The head of the 1 ← 0 band of ¹³³Cs⁶³Cu

For the ¹Σ⁺ state of ¹³³Cs⁶³Cu, let ρ = r/(3.25 Å) > 0 be the scaled bond length and z = 1 − 1/ρ. At rotational quantum number J, in cm⁻¹,

H_J = 0.03737(−d²/dρ² + J(J + 1)/ρ²) + V, V = 63400z² − 7000z³ − 44000z⁴ − 87000z⁵ + 830000z⁶.

The constant B = 0.03737 belongs to the reduced mass 42.708 u. V was fitted to CCSD(T)/def2-TZVPP energies from 2.82 to 3.78 Å (rms error 0.3 cm⁻¹ about its unrounded minimum) and made to keep a single well outside that range; the rounded numbers define H_J.

Its eigenvalues are E(v, J), v = 0, 1, …. The R branch has lines R(J) = E(1, J + 1) − E(0, J). Find a J at which they stop rising and turn back, and prove it. All claims are about this model, not about experiment.

Bounds, including derived ones, are rounded outwards (lower ones down, upper ones up). Widths come from the rounded bounds, not all of which are printed.

An uncertified grid solution has rotational constants B₀ = 0.03732209 and B₁ = 0.03722619. With m = J + 1 the lines are then near 97.03 + 0.07454828m − 9.59×10⁻⁵ m², highest at J ≈ 387.7. The centrifugal term −4Dm³, with D = 0.03737²/63400 = 2.20×10⁻⁸, moves this to 279.4, and the grid's own lines peak at J = 289. A proof needs opposite signs for

R(289) − R(288) = E(1, 290) − E(1, 289) − E(0, 289) + E(0, 288),
R(290) − R(289) = E(1, 291) − E(1, 290) − E(0, 290) + E(0, 289).

Upper bounds alone decide neither. Sharp lower bounds up to v = 1 need a rough one on v = 2. Sturm's theorem gives V ≥ 59600(z + 0.002)² − 4.3 on z < 1. This Kratzer potential has the exact levels 59600·1.002²·(1 − g/n²) − 4.3, with g = 59600/0.03737 = 1594862.19 and n = v + ½ + √(g + (J + ½)²). Hence E(2, 288) ≥ 3182.52 (n = 1297.912845), E(2, 289) ≥ 3201.99 (n = 1298.135921), E(2, 290) ≥ 3221.51 (n = 1298.359730) and E(2, 291) ≥ 3241.09 (n = 1298.584272).

At J = 290, the 2 functions ρ^(1315.2 + k) exp(−1250ρ), k = 0, 1, have Ritz values θ = 3047.83520, 3136.82580, rounded up. The residuals (H − θᵢ)φᵢ of the Ritz vectors have the Gram matrix

G ≈ [0.06235, −0.04701; −0.04701, 0.2485].

The distances to 3221.51 are d = 173.7, 84.68. Lehmann's lower bounds are the eigenvalues of the matrix form of Temple's formula,

θᵢδᵢⱼ − Gᵢⱼ/√(dᵢdⱼ) ≈ [3047.83484, 0.00039; 0.00039, 3136.82286],

namely E(0, 290) ≥ 3047.83483 and E(1, 290) ≥ 3136.82285.

The table's first two rows take their upper bounds from ρ^1315.2 to ρ^1316.2, times exp(−1250ρ), and each later row adds one power at either end. Widths of enclosures are relative to 2B = 0.07474, the spacing of lines near the band's origin. Bounds that are not printed are kept to 8 decimals. Lehmann's times leave out optimizing the Kratzer potential and the exponents.

lower bounds | width of E(0, 290) | width of E(1, 290) | R(289) − R(288) | R(290) − R(289) | time
Kratzer | 1520% | 3500% | [−3.8, 3.8] | [−3.8, 3.8] | 200 ms
Lehmann, 2 functions | 0.50% | 3.9% | [−0.016, 0.004] | [−0.005, 0.018] | 30 ms
Lehmann, 4 functions | 0.00028% | 3.3% | [−0.0024, 0.0026] | [−0.0027, 0.0023] | 40 ms
Lehmann, 6 functions | 1.3×10⁻⁵% | 0.0018% | [0.0000960, 0.0000992] | [−0.0001996, −0.0001971] | 30 ms
Lehmann, 8 functions | 1.3×10⁻⁵% | 2.7×10⁻⁵% | [0.00009745, 0.00009750] | [−0.00019851, −0.00019846] | 40 ms

Both signs are first decided with 6 functions. The last row gives

J | E(0, J) | E(1, J + 1) | R(J)
288 | [3008.63543545, 3008.63543546] | [3117.25228505, 3117.25228506] | [108.61684959, 108.61684961]
289 | [3028.20788770, 3028.20788771] | [3136.82483477, 3136.82483479] | [108.61694706, 108.61694709]
290 | [3047.83496354, 3047.83496355] | [3156.45171213, 3156.45171214] | [108.61674858, 108.61674860]

So the R branch of ¹³³Cs⁶³Cu turns back at J = 289, about 11.6 cm⁻¹ above the band's origin. The rigid estimate 387.7 is 99 lines too late, and the corrected one, 279.4, is 10 lines too early.

Gaps and ratios use the printed bounds unless stated. Intermediate decimals and uncertified values are each rounded from full precision, but the formula for the lines and both estimates of J use the printed constants.